Zero-point isotope shift between ⁶⁹Ga⁷⁹Br and ⁷¹Ga⁷⁹Br

The ¹Σ⁺ state of ⁶⁹Ga⁷⁹Br, not rotating, is modelled in cm⁻¹ on the whole line by

H = −0.774335 d²/dx² + V, V = 23930y² + 100y³ + 2800y⁴ − 1200y⁵, y = 1 − e⁻ˣ < 1.

Here x = 1.3(r − 2.372) for a bond length r in Å, and the reduced mass 36.7921 u gives the kinetic coefficient K = 0.774335. V was fitted to CCSD(T)/def2-TZVPP energies from 2.18 to 2.72 Å (rms error 0.6 cm⁻¹ about its unrounded minimum) and made to keep a single well outside that range; the rounded numbers define H.

For ⁷¹Ga⁷⁹Br (reduced mass 37.3542 u) V is the same and K = 0.762682. With E(K) the lowest eigenvalue, bound Δ = E(0.774335) − E(0.762682), and the rms spread of r in ⁶⁹Ga⁷⁹Br. All claims are about this model, not about experiment.

Bounds, including derived ones and any figure marked "at least", are rounded outwards (lower ones down, upper ones up). Percentages of Δ come from the printed bounds, and ⟨V⟩ is the printed upper bound less the kinetic energy.

Sturm's theorem gives V ≥ 23945(y + 6×10⁻⁶)² − 0.023, a Morse curve, so at each K used below

E(K) ≥ 1.000006√(23945K) − K/4 − 0.023.

This is 135.9512 for ⁶⁹Ga⁷⁹Br and 134.9256 for ⁷¹Ga⁷⁹Br. The state exp(−px − be⁻ˣ) has kinetic energy Kp/2. For ⁶⁹Ga⁷⁹Br, p = 175.5 and b = 176 give 67.9478963 and ⟨V⟩ ≈ 68.0515647, so E ≤ 135.9994610, with energy variance 0.01467. For ⁷¹Ga⁷⁹Br, p = 176.8 and b = 177.3 give 67.4210888 and ⟨V⟩ ≈ 67.5520973, so E ≤ 134.9731861, with energy variance 0.01328. From V ≥ 24000y² − 1, the next levels are at least 406.2 and 403.1. Temple's inequality subtracts 0.01467/270.20 and 0.01328/268.13, leaving the lower bounds 135.9994067 and 134.9731365.

Subtracting gives 0.978 ≤ Δ ≤ 1.074 with the Morse bound. But H is linear in K, so E(K) is concave, and the slope Δ/0.011653 lies between those of chords reaching a distance h further out on either side, to fictitious masses. Errors in E are then multiplied by 0.011653/h, while curvature costs more as h grows. With h = 0.03, the Morse formula gives E(0.804335) ≥ 138.5564 and E(0.732682) ≥ 132.2486, so

(138.5564 − 135.999461)/0.03 ≤ Δ/0.011653 ≤ (134.9731861 − 132.2486)/0.03, or 0.993 ≤ Δ ≤ 1.059.

The table repeats this with three grades of bound on E, each also calculated at the fictitious masses. The last multiplies the trial state by a sextic in y (6 ms per mass), which gives [135.9994447, 135.9994448] and [134.9731715, 134.9731716] for the two real ones.

Δ from | Morse | Temple | Temple, 7 functions
subtraction | [0.978, 1.074] | [1.02622, 1.02633] | [1.0262731, 1.0262733]
h = 0.4 | [0.91, 1.23] | [0.91, 1.22] | [0.91, 1.22]
h = 0.1 | [0.984, 1.072] | [0.991, 1.067] | [0.991, 1.067]
h = 0.03 | [0.993, 1.059] | [1.012, 1.041] | [1.012, 1.041]
h = 0.008 | [0.94, 1.11] | [1.019, 1.033] | [1.019, 1.033]
h = 0.002 | [0.73, 1.31] | [1.0214, 1.0312] | [1.0217, 1.0309]

With the Morse bound, chords at h = 0.03 narrow the width from 9.4% of Δ to 6.4%. With Temple's, subtraction (0.011% of Δ) beats the best chords (0.95%, at h = 0.002). With 7 functions, subtraction (1.9×10⁻⁵% of Δ) beats the best chords (0.90%, at h = 0.002). The table's best ends give 1.0262731 ≤ Δ ≤ 1.0262733 cm⁻¹. The harmonic rule √23930·(√0.774335 − √0.762682) = 1.02815 is too high by at least 0.0018; less the Morse term 0.011653/4 it is 1.02524, too low by at least 0.0010.

The slope dE/dK is ⟨−d²/dx²⟩. Chords to K = 0.774335 ± 0.0008, with 11 functions, put it between 87.713 and 87.759, so Heisenberg's inequality gives Var x ≥ 1/(4·87.759). In the other direction, the sum rule Σₙ(Eₙ − E₀)|x₀ₙ|² = 0.774335 gives Var x ≤ 0.774335/(E₁ − E₀). From V ≥ 24000y² − 1, E₂ ≥ 675, and Lehmann's method with 10 functions proves E₁ − E₀ ≥ 270.978. Dividing by the scale 1.3 Å⁻¹, the rms spread of r in ⁶⁹Ga⁷⁹Br lies in [4.1056, 4.1121] pm. A grid solution has 4.1091 pm, with 0.28% of the sum rule beyond n = 1 (both uncertified). The harmonic value 4.10240 pm is too low by at least 0.0031 pm.

Gaps and ratios use the printed bounds unless stated. Intermediate decimals and uncertified values are each rounded from full precision.